Order of two Bloch levels at k = (0, 0, 1/2) in a base-centred monoclinic lattice with space group C2

A particle in the infinite continuum has H = −∇² + V, with

V = −0.3 C₁ − 0.3 C₂ + 0.2 C₃
C₁ = cos z
C₂ = cos x cos y
C₃ = cos(x + z) sin y

The coordinates are the phases bᵢ·r of the conventional cell's reciprocal basis, so ∇² = ∂x² + 0.5∂x∂z + 1.25∂y² + 1.5∂z², with energies in units of ħ²b₁²/2m. Reciprocal vectors G = (h, j, l) have integer entries with h + j even, and |G|² = h² + 0.5hl + 1.25j² + 1.5l².

At Bloch vector k = (0, 0, 1/2), sector A is even under (x, y, z) → (−x, y, −z). Sector B is odd under (−x, y, −z). Bound their lowest levels, E_A and E_B, and Δ = E_B − E_A.

Bounds are rounded outwards (lower ones down, upper ones up). Percentages, and bounds on Δ for this V, come from the printed numbers.

Term by term V ≥ −(0.3×1 + 0.3×1 + 0.2×1) = −0.8, and subdividing the cell proves V ≥ v = −0.661.

Sector A has symmetrized waves of kinetic energy 0.375, 2.375, 2.375, …, of which eleven are needed.

function | kinetic energy t | mean square
f₁ = cos(z/2) | 0.375 | 1/2
f₂ = cos(x − z/2) cos y | 2.375 | 1/4
f₃ = cos(x − z/2) sin y | 2.375 | 1/4
f₄ = cos(x + z/2) cos y | 2.875 | 1/4
f₅ = cos(x + z/2) sin y | 2.875 | 1/4
f₆ = cos(3z/2) | 3.375 | 1/2
f₇ = cos(x − 3z/2) cos y | 4.875 | 1/4
f₈ = cos(x + 3z/2) cos y | 6.375 | 1/4
f₉ = cos(x + 3z/2) sin y | 6.375 | 1/4
f₁₀ = cos(5z/2) | 9.375 | 1/2
f₁₁ = cos(x + 5z/2) sin y | 12.875 | 1/4

C₁f₁ = (1/2) f₁ + (1/2) f₆
C₂f₁ = (1/2) f₂ + (1/2) f₄
C₃f₁ = (1/2) f₅ + (1/2) f₉
Vf₁ = −0.15 f₁ − 0.15 f₂ − 0.15 f₄ + 0.1 f₅ − 0.15 f₆ + 0.1 f₉
C₁f₆ = (1/2) f₁ + (1/2) f₁₀
C₂f₆ = (1/2) f₇ + (1/2) f₈
C₃f₆ = (1/2) f₃ + (1/2) f₁₁
Vf₆ = −0.15 f₁ + 0.1 f₃ − 0.15 f₇ − 0.15 f₈ − 0.15 f₁₀ + 0.1 f₁₁

So f₁ has energy θ = 0.375 − 0.15 = 0.225, and squared couplings (after normalization) w₂ = 0.15²/2 = 0.01125, w₄ = 0.15²/2 = 0.01125, w₅ = 0.1²/2 = 0.005, w₆ = 0.15² = 0.0225 and w₉ = 0.1²/2 = 0.005. Orthogonal to f₁ and f₆, H ≥ t + v ≥ 2.375 − 0.661 = 1.714. So E = 0.2014 is a lower bound if the Schur complement of H − E on f₁ and f₆ is nonnegative. Each other function lowers that by at most the product of its couplings over t + v − E, which leaves 1/2 × [[a, b], [b, c]], with
a = 0.0236 − 0.01125/1.5126 − 0.01625/2.0126 − 0.005/5.5126 ≥ 0.00718
c = 3.1736 − 0.005/1.5126 − 0.01125/4.0126 − 0.01125/5.5126 − 0.0225/8.5126 − 0.005/12.0126 ≥ 3.16239
b = −0.15
As a > 0 and ac ≥ b², E_A ≥ 0.2014. From above, f₁ + u f₆ has energy (0.225 − 0.3 u + 3.375 u²)/(1 + u²), and u = 0.048 gives E_A ≤ 0.2179.

Sector B starts at t = 0.375, 2.375, 2.375, …, of which eleven are needed.

function | t | mean square
g₁ = sin(z/2) | 0.375 | 1/2
g₂ = sin(x − z/2) sin y | 2.375 | 1/4
g₃ = sin(x − z/2) cos y | 2.375 | 1/4
g₄ = sin(x + z/2) sin y | 2.875 | 1/4
g₅ = sin(x + z/2) cos y | 2.875 | 1/4
g₆ = sin(3z/2) | 3.375 | 1/2
g₇ = sin(x − 3z/2) cos y | 4.875 | 1/4
g₈ = sin(x + 3z/2) sin y | 6.375 | 1/4
g₉ = sin(x + 3z/2) cos y | 6.375 | 1/4
g₁₀ = sin(5z/2) | 9.375 | 1/2
g₁₁ = sin(x + 5z/2) sin y | 12.875 | 1/4

C₁g₁ = −(1/2) g₁ + (1/2) g₆
C₂g₁ = −(1/2) g₃ + (1/2) g₅
C₃g₁ = −(1/2) g₄ + (1/2) g₈
Vg₁ = 0.15 g₁ + 0.15 g₃ − 0.1 g₄ − 0.15 g₅ − 0.15 g₆ + 0.1 g₈
C₁g₆ = (1/2) g₁ + (1/2) g₁₀
C₂g₆ = −(1/2) g₇ + (1/2) g₉
C₃g₆ = −(1/2) g₂ + (1/2) g₁₁
Vg₆ = −0.15 g₁ − 0.1 g₂ + 0.15 g₇ − 0.15 g₉ − 0.15 g₁₀ + 0.1 g₁₁

Here θ = 0.375 + 0.15 = 0.525, and w₃ = 0.15²/2 = 0.01125, w₄ = 0.1²/2 = 0.005, w₅ = 0.15²/2 = 0.01125, w₆ = 0.15² = 0.0225 and w₈ = 0.1²/2 = 0.005. Keeping g₁ and g₆, with E = 0.4974 below 2.375 − 0.661:
a = 0.0276 − 0.01125/1.2166 − 0.01625/1.7166 − 0.005/5.2166 ≥ 0.00792
c = 2.8776 − 0.005/1.2166 − 0.01125/3.7166 − 0.01125/5.2166 − 0.0225/8.2166 − 0.005/11.7166 ≥ 2.86514
b = −0.15
As a > 0 and ac ≥ b², E_B ≥ 0.4974. From above, g₁ + u g₆ has energy (0.525 − 0.3 u + 3.375 u²)/(1 + u²), and u = 0.052 gives E_B ≤ 0.5172.

So far 0.2795 ≤ Δ ≤ 0.3158, which already puts A lower. Now let P project on a sector's n functions of least kinetic energy, listed above or not. Ritz's upper bound ignores the rest. Schur's lower bound keeps the couplings to them, but lowers V to −0.661 among them. Aronszajn's lowers W = V + 0.661 ≥ 0 to WP(PWP)⁻¹PW, and also bounds the second level, which Temple's inequality needs.

sector | n | Ritz (upper) | Schur | Aronszajn | Temple | (upper − best lower)/splitting | time
A | 1 | 0.225 | 0.199 | 0.200 | 0.188 | 8.4% | 5 ms
A | 3 | 0.220 | 0.200 | 0.201 | 0.196 | 6.4% | 5 ms
A | 7 | 0.2060 | 0.2048 | 0.2048 | 0.2031 | 0.40% | 5 ms
A | 17 | 0.204999 | 0.204983 | 0.204983 | 0.204931 | 0.0053% | 6 ms
A | 40 | 0.20498505 | 0.20498410 | 0.20498411 | 0.20497917 | 0.00031% | 9 ms
B | 1 | 0.525 | 0.495 | 0.496 | 0.478 | 9.7% | 5 ms
B | 3 | 0.519 | 0.499 | 0.499 | 0.493 | 6.7% | 4 ms
B | 7 | 0.50496 | 0.50400 | 0.50401 | 0.50225 | 0.32% | 5 ms
B | 17 | 0.504134 | 0.504115 | 0.504115 | 0.504046 | 0.0064% | 6 ms
B | 40 | 0.50411774 | 0.50411682 | 0.50411682 | 0.50411119 | 0.00031% | 11 ms

Hence 0.29913177 ≤ Δ ≤ 0.29913363, and A is lower. Among all the levels at this k (uncertified), E_A is band 1 and E_B is band 2.

First-order perturbation theory gives Δ = 0.3. Second order gives 0.225 − 0.01125/2 − 0.01625/2.5 − 0.0225/3 − 0.005/6 ≈ 0.20454 for A, which is provably too low, by about 0.15% of |Δ|. For B it gives 0.525 − 0.01125/2 − 0.01625/2.5 − 0.0225/3 − 0.005/6 ≈ 0.50454, which is provably too high, by about 0.14% of |Δ|.

With λV in place of V, second order predicts Δ ≈ 0.3 λ.

λ | predicted | certified Δ
−1 | −0.300 | [−0.300, −0.299]
0.25 | 0.0750 | [0.0749, 0.0750]
0.5 | 0.150 | [0.149, 0.150]
1 | 0.300 | [0.299, 0.300]
2 | 0.600 | [0.593, 0.594]
4 | 1.20 | [1.14, 1.15]